Exact dimer ground states of a spin-½ chain with one dimer and a lone spin per cell

Each cell n ∈ ℤ has spins aₙ, bₙ and cₙ of length ½ (ħ = 1), in that order. With Tₙ = aₙ + bₙ,

H = D + λV, D = Σₙ 0.5 Tₙ², V = Σₙ [cₙ·Tₙ₊₁ + cₙ·Tₙ + aₙ₊₁·Tₙ + bₙ₊₁·Tₙ].

Singlets on these dimers have energy 0. Bracket the range −λ₋ ≤ λ ≤ λ₊ in which no state is lower.

If C is a spin, or a sum of spins, outside a dimer of total spin T, and has length at most ℓ, then −r T²/2 ≤ C·T ≤ ℓ T²/2, with r = 1 for ℓ = ½ and ℓ + 1 otherwise, the triplet being the worst case. H ≥ 0 as long as each dimer's term in D pays for its terms in λV.

For λ > 0, the terms of V, grouped by dimer, obey (cₙ₋₁ + cₙ + aₙ₊₁ + bₙ₊₁)·Tₙ ≥ −3 Tₙ²/2, so λ₊ ≥ 1/3. H is also the sum of the translates of

0.25 T₁² + 0.25 T₂² + λ[c₁·T₂ + c₁·T₁ + a₂·T₁ + b₂·T₁],

which on a₁…b₂ first turns negative at |λ| = 0.5000 for total spin ½ and 2.0000 for 3/2 (and no sooner for any other), so λ₊ ≥ 0.5.

Any state with ⟨λV⟩ < 0 wins once |λ| > ⟨D⟩/|⟨V⟩|. As a product state that repeats every two cells, couple a₁ with b₁ to a singlet, so that ⟨a₁·b₁⟩ = −3/4; likewise c₁ with a₂; likewise b₂ with c₂. Per cell this has ⟨D⟩ = 3/8 and ⟨V⟩ = −3/4, so λ₊ ≤ 1/2. So λ₊ = 1/2 exactly.

For λ < 0, the terms of −V, grouped by dimer, obey −(cₙ₋₁ + cₙ + aₙ₊₁ + bₙ₊₁)·Tₙ ≥ −2 Tₙ²/2, so λ₋ ≥ 1/2.

As a product state that repeats every cell, point a₁, b₁, c₁ up. Per cell this has ⟨D⟩ = 1 and ⟨V⟩ = 2, so λ₋ ≤ 1/2. So λ₋ = 1/2 exactly.